Low levels of a potential that changes its power in four dimensions, bounded by tangent power laws

In the continuum in four dimensions, H = −∇² + V(r) (ħ = 1, mass ½), with V(r) = 4(1 + r²)^(3/2). A level (n,ℓ) has n radial nodes and angular momentum ℓ. Bound (0,0), (0,1), (1,0), (0,2), (1,1), (0,3), (0,4), (2,1) and (1,3), with errors relative to each level's kinetic energy.

Bounds are rounded outwards (lower ones down, upper ones up). Errors and gaps come from the printed numbers.

Here V′ = 12r√(1 + r²) is positive, and V″ = 12(1 + 2r²)/√(1 + r²). If V is a convex function of h(r), each tangent c + a h lies below V and bounds every level from below, by min–max. Concavity gives upper bounds. Any contact radius t is valid. The tables round the best t, and give the tangent's a and c, the level in the potential a h, and the bound that results. Errors are measured from the middle of the node count's intervals, in the last table.

For h = r², rV″ − V′ = 12r³/√(1 + r²) is positive, so V is convex in h. Then a = 6√(1 + t²) and c = 2(2 − t²)√(1 + t²). The oscillator gives E ≥ c + M√a, with M = 4n + 2ℓ + 4. This is best where t³V′ = 12t⁴√(1 + t²) equals 0.5M².
level | M | t | a | c | level of a h | lower | error
(0,0) | 4 | 0.84 | 7.8359 | 3.381 | 11.197 | 14.57 | 4.7%
(0,1) | 6 | 1.01 | 8.5278 | 2.785 | 17.521 | 20.30 | 3.8%
(1,0) | 8 | 1.15 | 9.1439 | 2.065 | 24.191 | 26.25 | 6.6%
(0,2) | 8 | 1.15 | 9.1439 | 2.065 | 24.191 | 26.25 | 3.2%
(1,1) | 10 | 1.27 | 9.699 | 1.25 | 31.14 | 32.3 | 6.9%
(0,3) | 10 | 1.27 | 9.6987 | 1.251 | 31.143 | 32.39 | 2.8%
(0,4) | 12 | 1.37 | 10.17686 | 0.418 | 38.281 | 38.69 | 2.5%
(2,1) | 14 | 1.46 | 10.62 | −0.47 | 45.62 | 45.1 | 7.7%
(1,3) | 14 | 1.46 | 10.62 | −0.47 | 45.62 | 45.1 | 5.8%

For h = r³, rV″ − 2V′ = −12r/√(1 + r²) is negative, so V is concave in h. Then a = 4√(1 + t²)/t and c = 4√(1 + t²). By scaling, E ≤ c + ε a^(2/5), where ε is a node-count bound for −∇² + r³.
level | ε | t | a | c | level of a h | upper | error
(0,0) | 4.79 | 0.86 | 6.135 | 5.276 | 9.896 | 15.18 | 5.8%
(0,1) | 7.6472 | 1.03 | 5.5751 | 5.742 | 15.206 | 20.95 | 3.4%
(1,0) | 11.128 | 1.18 | 5.2432 | 6.187 | 21.590 | 27.78 | 5.4%
(0,2) | 10.693 | 1.16 | 5.2812 | 6.126 | 20.806 | 26.94 | 2.3%
(1,1) | 14.416 | 1.3 | 5.0465 | 6.560 | 27.545 | 34.11 | 4.2%
(0,3) | 13.889 | 1.28 | 5.0760 | 6.497 | 26.600 | 33.10 | 1.7%
(0,4) | 17.213 | 1.38 | 4.9398 | 6.817 | 32.609 | 39.43 | 1.3%
(2,1) | 21.715 | 1.5 | 4.8074 | 7.211 | 40.693 | 47.91 | 3.9%
(1,3) | 21.29 | 1.49 | 4.8174 | 7.178 | 39.930 | 47.11 | 2.7%

A validated node count gives the true levels. They are shown with the gap between the best bounds above, the uncertified kinetic energy and mean radius, and the local power 1 + rV″/V′ there:
level | E between | envelope gap | ⟨T⟩ | ⟨r⟩ | power
(0,0) | 14.840 and 14.841 | 10% | 5.81 | 0.782 | 2.38
(0,1) | 20.644 and 20.645 | 7.2% | 9.02 | 0.960 | 2.48
(1,0) | 27.091 and 27.092 | 12% | 12.7 | 1.02 | 2.51
(0,2) | 26.651 and 26.652 | 5.6% | 12.4 | 1.10 | 2.55
(1,1) | 33.422 and 33.423 | 11% | 16.3 | 1.15 | 2.57
(0,3) | 32.837 and 32.838 | 4.5% | 15.9 | 1.23 | 2.60
(0,4) | 39.182 and 39.183 | 3.8% | 19.5 | 1.33 | 2.64
(2,1) | 46.967 and 46.968 | 12% | 24.1 | 1.30 | 2.63
(1,3) | 46.470 and 46.471 | 8.4% | 23.8 | 1.36 | 2.65

Of the eight steps between these levels in order of energy, the envelopes prove (0,0) < (0,1), (0,1) < (0,2), (1,0) < (0,3), (1,1) < (0,4) and (0,4) < (1,3).